Temple's bound for H₉⁸⁺ as a piece of the honeycomb lattice

Nuclei 1–9, each of charge 1, are fixed in the xy plane at (0,0), (0,4), (2,0), (2,2), (2,4), (3,1), (3,3), (5,1) and (5,3), with x in units of 0.5 and y in units of 0.5√3. An electron in ℝ³, at distances r₁, …, r₉ from them, has H = −½Δ − 1/r₁ − … − 1/r₉ in atomic units. We enclose its ground energy E from a trial function's mean ⟨H⟩ and variance σ².

Bounds are rounded outwards (lower ones down, upper ones up), and gaps come from the printed numbers. Each basis's ⟨H⟩ and Eckart's numerator are rounded up, and ρ and Eckart's denominator down.

The point group C₂v makes the sites within {1,2}, {3,5}, {6,7} and {8,9} equivalent. The distances, which the sums use unrounded, are
site | to 1,2 | to 3,5 | to 4 | to 6,7 | to 8,9 | others' charge/distance, summed | ⟨H⟩ in its 1s orbital
1 | 3.46 | 1, 3.61 | 2 | 1.73, 3 | 2.65, 3.61 | 3.63 | −3.77
3 | 1, 3.61 | 3.46 | 1.73 | 1, 2.65 | 1.73, 3 | 4.43 | −4.28
4 | 2 (×2) | 1.73 (×2) | – | 1 (×2) | 1.73 (×2) | 5.31 | −5.02
6 | 1.73, 3 | 1, 2.65 | 1 | 1.73 | 1, 2 | 5.37 | −4.92
8 | 2.65, 3.61 | 1.73, 3 | 1.73 | 1, 2 | 1.73 | 4.22 | −4.26

The ground state has no node, so the group leaves it unchanged, and all trial functions below are invariant too. If ρ is at most the next level of that symmetry, then ⟨(H−E)(H−ρ)⟩ ≥ 0, so E ≥ ⟨H⟩ − σ²/(ρ − ⟨H⟩) once ⟨H⟩ < ρ. Birman–Schwinger with N Sturmian shells on each of the 9 sites and a bounded tail certifies these floors under the first three such levels:
N | lowest | second | third | time
2 | −7.61 | −7.09 | −6.84 | 20 ms
4 | −5.99 | −4.75 | −4.49 | 30 ms
6 | −5.85 | −4.44 | −4.17 | 60 ms
8 | −5.83 | −4.40 | −4.12 | 0.3 s
11 | −5.824 | −4.389 | −4.098 | 2.1 s
So take ρ = −4.39.

As a first trial function u, add up
e^(−2.5rᵢ²) for i = 1,2;
−2e^(−0.3rᵢ²) + 3e^(−2.5rᵢ²) for i = 3,5;
−e^(−0.3r₄²) + 10e^(−2.5r₄²);
5e^(−0.3rᵢ²) + 9e^(−2.5rᵢ²) for i = 6,7;
−e^(−0.3rᵢ²) + 2e^(−2.5rᵢ²) for i = 8,9.
With T = −½Δ and V = T − H, normalized u has ⟨T⟩ = 1.23, ⟨V⟩ = 6.91, ‖Tu‖² = 4.53, 2⟨Tu,Vu⟩ = 21.92 and ⟨V²⟩ = 51.42. So ⟨H⟩ is in [−5.69, −5.68] and σ² = ‖Hu‖² − ⟨H⟩² ≈ 4.53 − 21.92 + 51.42 − 32.28, from unrounded integrals, is at most 1.76, which gives E ≥ −5.69 − 1.76/1.29 ≥ −7.06.

Now give each site Gaussians with exponents 0.06×2.5ʲ, j = 0–31 for s, 1–10 for p, 1–6 for d and 2–4 for f, and keep their combinations of that symmetry; the interval integrals take 33 s. Temple uses the Ritz vector, and Lehmann's bound is Temple's maximized over the basis, which grows in j or in angular momentum, whichever gives the smaller σ². The split is the percentage of σ² within 0.08 of a site, from 0.08 to 0.8, and beyond 0.8 (uncertified).
basis | size | ⟨H⟩ | σ² ≤ | split | Temple | Lehmann | its gap/(−E)
s, j≤3 | 20 | −5.732 | 1.40 | 38/52/10 | −6.78 | −6.69 | 16%
s, j≤6 | 35 | −5.799 | 0.645 | 74/21/5 | −6.26 | −6.22 | 7.2%
s, j≤10 | 55 | −5.800 | 0.208 | 48/38/14 | −5.95 | −5.94 | 2.4%
sp, j≤10 | 145 | −5.8194 | 0.108 | 90/7/3 | −5.895 | −5.893 | 1.3%
sp, j≤15 | 170 | −5.8194 | 0.0211 | 50/32/18 | −5.835 | −5.833 | 0.23%
spd, j≤15 | 254 | −5.82033 | 0.0106 | 96/3/1 | −5.8278 | −5.8276 | 0.12%
spd, j≤20 | 279 | −5.820335 | 0.00151 | 69/21/10 | −5.82140 | −5.82130 | 0.017%
spd, j≤25 | 304 | −5.820335 | 0.000585 | 21/53/26 | −5.82075 | −5.82066 | 0.0056%
spdf, j≤25 | 358 | −5.820348 | 0.000262 | 43/46/11 | −5.82054 | −5.82051 | 0.0028%
spdf, j≤31 | 388 | −5.8203480 | 0.000167 | 11/71/18 | −5.820465 | −5.820443 | 0.0016%
In the last row Temple's bound is 0.000167/1.43 ≈ 0.00012 under ⟨H⟩, and beats the Sturmian floor −5.824.

Raising the top exponent from 55879 to 5.5×10⁶ divides σ² by 7.0 and lifts Temple's bound by 0.0064, while the unrounded ⟨H⟩ moves by 7×10⁻⁹. A missing cusp costs variance in proportion to (charge × ψ)² at the site. The best ψ has |ψ| = 0.075 at {1,2}, |ψ| = 0.21 at {3,5}, |ψ| = 0.67 at {4}, |ψ| = 0.58 at {6,7} and |ψ| = 0.24 at {8,9}, which, counting every site, predicts shares of 1%, 7%, 33%, 50% and 9% (rounded to total 100%); within 0.08 of the sites, the row spd, j≤15 has 1%, 7%, 33%, 51% and 8% (rounded to total 100%).

Leaving out some of the 388 functions moves the two unrounded bounds as follows:
left out | ⟨H⟩ rises by | Lehmann falls by
j>10 | 6.5×10⁻⁶ | 0.066
exponents up to 0.15 | 1.7×10⁻⁶ | 1.2×10⁻⁵
p | 0.00025 | 0.0042
d | 0.00011 | 0.0017
f | 1.3×10⁻⁵ | 0.00015
those on {1,2} | 0.00027 | 0.00044
those on {3,5} | 0.0018 | 0.0034
those on {4} | 0.0084 | 0.046
those on {6,7} | 0.014 | 0.23
those on {8,9} | 0.0024 | 0.0024

The second level's floor from N = 2, −7.09, is under E itself and can't serve as ρ. With ρ = −4.75 from N = 4, Temple's last gap would be 0.00016 in place of 0.00012. Ignoring symmetry, ρ couldn't exceed the first excited level, about −5.063 (uncertified), which would widen the gap at least 1.8-fold. Lehmann's method with two levels under ρ = −4.1 gives E ≥ −5.820427. Its floor for the second level of this symmetry, with the second Ritz value, puts that level in [−4.38404, −4.38375], which is [1.43630, 1.43668] above E. By Eckart's inequality, at most (⟨H⟩ − E)/(ρ − E) ≤ 7.9×10⁻⁵/1.43 ≤ 5.6×10⁻⁵ of the last Ritz vector's squared norm lies outside the true state. Altogether −5.820427 ≤ E ≤ −5.820348.